Bounds on the spin states of a linear trimer of e_g ions with three electrons

The cluster has six orbitals and three electrons, with model parameters in eV:
- ions A and C: orbitals z² and x²−y² at ε = 0; U = 2.5, J = 0.5
- ion B: orbitals z² and x²−y² at ε = −0.5; U = 2.5, J = 0.5
Each atom has Σ εᵢnᵢ + U Σ nᵢ↑nᵢ↓, plus Kanamori's (U − 5J/2)nᵢnⱼ − 2J Sᵢ·Sⱼ + J(c†ᵢ↑c†ᵢ↓cⱼ↓cⱼ↑ + h.c.) for each pair of its orbitals. The hopping −t Σσ (c†ᵢσ cⱼσ + h.c.) has t = 0.8 for A(z²)–B(z²) and B(z²)–C(z²).

E(S) is this finite model's lowest energy with total spin S, measured from −0.5 eV, the rounded minimum without hopping. Which spin is lowest, and how much of the Hilbert space does a proof need?

Bounds are rounded outwards (lower ones down, upper ones up). Differences and percentages come from the printed numbers.

Write n(s) for an atom with n electrons and spin s. The atomic multiplets used below are
- A and C: 0(0) at 0; 1(1/2) at 0; 2(0) at 2 and 3
- B: 1(1/2) at −0.5; 2(1) at 0; 2(0) at 1; 3(1/2) at 3.5

Sort the states of spin S into classes by the multiplet on each atom, merging classes that differ by a symmetry of the bond pattern. If a state's parts have lengths xₖ, then ⟨H⟩ ≥ Σ fₖxₖ² − 2Σ τₖₗxₖxₗ, where fₖ is class k's atomic energy and τₖₗ, for l < k, is the norm of the hopping between two classes. So this comparison matrix's lowest eigenvalue bounds E(S) from below. H also conserves the parity of the electron count in each of {A(z²), B(z²), C(z²)}, A(x²−y²), B(x²−y²) and C(x²−y²), so each parity sector can have its own matrix, and E(S) is at least the least of their bounds. Numerically a lowest state lies in (even, even, odd, even) for S = 1/2 and 3/2. There the matrix has six classes for S = 1/2 and two classes for S = 3/2.

class | A B C | f | τ to earlier rows, S = 1/2 | τ to earlier rows, S = 3/2 | x² at the bound, S = 1/2 | true weight
1 | 1(1/2) 1(1/2) 1(1/2) | 0 | – | – | 0.442 | 0.414
2 | 1(1/2) 2(1) 0(0) | 0.5 | 0.980 to 1 | 1.13 to 1 | 0.368 | 0.436
3 | 1(1/2) 2(0) 0(0) | 1.5 | 0.980 to 1 | no such state | 0.105 | 0.058
4 | 2(0) 1(1/2) 0(0) | 2 | 0.693 to 2, 0.400 to 3 | no such state | 0.027 | 0.030
5 | 2(0) 1(1/2) 0(0) | 3 | 0.693 to 2, 0.400 to 3 | no such state | 0.016 | 0.017
6 | 0(0) 3(1/2) 0(0) | 4 | 1.39 to 2, 0.800 to 3 | no such state | 0.042 | 0.045

With their entries unrounded, the matrices' lowest eigenvalues are at least −1.372 and −0.909. Next, keep all states below a cut in f. Alone they give an upper bound. Keeping their coupling to the rest, whose own block is replaced by floors from its comparison matrix, gives a lower bound. For S = 1/2 the cuts keep 20 and 56 of 70 states. The last row is a verified diagonalization, and the others took 0.1 s in all.

method | E(1/2) | E(3/2)
classes by charge alone | ≥ −2.017 | ≥ −1.426
classes by multiplet | ≥ −2.184 | ≥ −1.426
classes by multiplet and parity | ≥ −1.372 | ≥ −0.909
cut at 1 eV | [−1.270, −0.761] | [−0.909, −0.908]
cut at 3 eV | [−1.219, −1.101] | [−0.909, −0.908]
all states | [−1.2181, −1.2180] | [−0.9087, −0.9086]

For S = 1/2 the multiplet bound in the sector shown misses the last row's upper end by 0.154 eV, or 13% of |E(1/2)|, which measures the gain from hopping. Making the true state's couplings between classes all negative changes nothing, so the slack comes from its parts not attaining the norms and floors. Finer classes needn't help: for S = 1/2, splitting the charge classes by multiplet lowers the bound. The ground state is a doublet, and the quartet is 309.3 to 309.5 meV higher. Given its upper bound, the rows down to classes by multiplet and parity already exclude the other spin shown.

With every hopping scaled, the bound by multiplet and parity and a numerical eigenvector give these brackets.

factor | E(1/2) | E(3/2) | width/|E(1/2)|
0.25 | [−0.143, −0.120] | [−0.12750, −0.12749] | 19%
0.5 | [−0.473, −0.407] | [−0.36847, −0.36846] | 16%
1.5 | [−2.412, −2.205] | [−1.46538, −1.46537] | 9.4%
2 | [−3.513, −3.264] | [−2.02652, −2.02651] | 7.6%